How much do the electrons of Lr²¹⁺ repel?

The lawrencium ion Lr²¹⁺ has 82 electrons and a fixed nucleus, with H = Σᵢ(−½∇ᵢ² − 103/rᵢ) + W (continuum, nonrelativistic, atomic units), where W sums 1/rᵢⱼ over 3321 pairs. Bound ⟨W⟩ and ⟨Σ1/rᵢ⟩ in an exact ground state, of energy E.

Bounds are rounded outwards (lower ones down, upper ones up). The gap and percentages come from the printed numbers.

The Hartree–Fock determinant [Xe] 4f¹⁴ 5d¹⁰ 5f⁴ ⁵I gives E ≤ −33410. So for any number t, a lower bound L on H + tW gives, in the ground state, t⟨W⟩ ≥ L − E ≥ L + 33410. Smearing the 82 electrons to Gaussians of width s lowers their repulsion, and their difference from a screening charge (charges q shaped like exp(−r²/a²)) has a positive Coulomb energy. Dropping that square gives Onsager's inequality W ≥ Σᵢu(rᵢ) − D, with u(r) = maxₛ[Σq erf(r/√(a² + s²))/r − 1/(√(2π)s)] and D = ΣΣqq′/√(π(a² + a′²)). That leaves independent electrons, whose lowest levels we add up. At t = 0, (q, a) = (3.3, 0.019), (12.5, 0.066), (33.1, 0.19), (33.1, 0.51) gives D ≤ 11395.83 (the unrounded sum of self-energies near 229, 944, 2300, 857 and cross terms near 678, 645, 242, 2321, 908, 2272). At a few radii, with one term for each Gaussian and the smeared electron's self-energy last, adding the terms as rounded:

r | best s | u(r) | screened charge 103 − ru
0.01 | 0.010 | 162 + 210 + 196 + 73 − 40 = 601 | 97.0
0.03 | 0.016 | 100 + 195 + 194 + 73 − 25 = 537 | 86.9
0.1 | 0.034 | 33.0 + 117.9 + 177.5 + 72.2 − 11.7 = 388.9 | 64.1
0.3 | 0.082 | 11.0 + 41.7 + 105.9 + 64.9 − 4.9 = 218.6 | 37.4
1 | 0.32 | 3.30 + 12.50 + 33.10 + 32.48 − 1.25 = 80.13 | 22.9

Lower bounds on the filled levels of −½∇² − 103/r + u are 1s² −4718.78, 2s² −858.18, 2p⁶ −835.97, 3s² −240.03, 3p⁶ −228.46, 3d¹⁰ −206.32, 4s² −78.52, 4p⁶ −72.85, 4d¹⁰ −62.06, 4f¹⁴ −46.90, 5s² −30.99, 5p⁶ −28.51, 5d¹⁰ −23.95, 5f⁴ −18.08, so E ≥ −22499.96 − 11395.83 ≥ −33896. That gap, 486 or 1.5% of the upper bound's size, gets divided by t, so t can't be small, while a large t distorts the atom.

The ground state's kinetic energy is |E| (virial theorem), so rescaling it gives the sharper 2|E| − t⟨W⟩ ≤ 2√(|E||L|). As |E| − √(|E||L|) grows with |E| here, 33410 may stand for |E|. The table shows both versions.

t | L | ⟨W⟩, plain | ⟨W⟩, rescaled
−1 | −47104 | ≤ 13694 | ≤ 12521
−0.95 | −46332 | ≤ 13603 | ≤ 12493
−0.7 | −42639 | ≤ 13185 | ≤ 12382
−0.5 | −39895 | ≤ 12970 | ≤ 12396
−0.3 | −37344 | ≤ 13114 | ≤ 12749
−0.2 | −36143 | ≤ 13665 | ≤ 13397
−0.1 | −34993 | ≤ 15830 | ≤ 15647
0.07 | −33161 | ≥ 3557 | ≥ 3563
0.15 | −32358 | ≥ 7013 | ≥ 7069
0.2 | −31878 | ≥ 7660 | ≥ 7749
0.3 | −30962 | ≥ 8160 | ≥ 8315
0.5 | −29378 | ≥ 8064 | ≥ 8323
0.7 | −28163 | ≥ 7495 | ≥ 7815

At t = −0.7, with u and D multiplied by 0.3, (q, a) = (2.7, 0.017), (11.9, 0.057), (33.4, 0.15), (33.9, 0.32) gives 0.3D ≤ 4493.47 (the unrounded sum of self-energies near 51.3, 297, 890, 430 and cross terms near 183, 202, 96.7, 838, 420, 1085) and, per electron, the lower bounds 1s² −5098.90, 2s² −1159.46, 2p⁶ −1151.75, 3s² −464.20, 3p⁶ −459.65, 3d¹⁰ −450.99, 4s² −240.39, 4p⁶ −237.74, 4d¹⁰ −232.74, 4f¹⁴ −225.90, 5s² −145.90, 5p⁶ −144.37, 5d¹⁰ −141.52, 5f⁴ −137.73, so H + tW ≥ −38144.78 − 4493.47 ≥ −42639. Hence ⟨W⟩ ≤ 2(33410 − √(33410 × 42639))/(−0.7) ≤ 12382.

At t = 0.5, with u and D multiplied by 1.5, (q, a) = (4.7, 0.024), (17.5, 0.091), (34.2, 0.31), (14.8, 1.1) gives 1.5D ≤ 11685.18 (the unrounded sum of self-energies near 551, 2014, 2258, 119 and cross terms near 1479, 875, 107, 3135, 397, 750) and, per electron, the lower bounds 1s² −4559.53, 2s² −742.05, 2p⁶ −711.51, 3s² −165.47, 3p⁶ −150.96, 3d¹⁰ −123.30, 4s² −30.40, 4p⁶ −24.43, 4d¹⁰ −13.50, 5s² −2.17, 5p⁶ −0.52, 28 at the edge of the continuum −0.01, so H + tW ≥ −17692.04 − 11685.18 ≥ −29378. Hence ⟨W⟩ ≥ 2(33410 − √(33410 × 29378))/0.5 ≥ 8323.

So 8323 ≤ ⟨W⟩ ≤ 12382, around the determinant's 11001. The width is 37% of that value and 8.4 times the energy gap, and rescaling removed 16% of the plain interval. The virial theorem also gives 103⟨Σ1/rᵢ⟩ = ⟨W⟩ + 2|E|, so ⟨Σ1/rᵢ⟩ is between (8323 + 66820)/103 ≥ 729 and (12382 + 67792)/103 ≤ 779. The determinant has 2 × 102.4 + 2 × 24.4 + 6 × 24.5 + 2 × 9.7 + 6 × 9.7 + 10 × 9.7 + 2 × 4.5 + 6 × 4.4 + 10 × 4.3 + 14 × 4.1 + 2 × 2.2 + 6 × 2.1 + 10 × 2.0 + 4 × 1.7 ≈ 755, subshell by subshell. The ratio of repulsion to nuclear attraction, ⟨W⟩/(⟨W⟩ + 2|E|), lies between 0.109 and 0.157.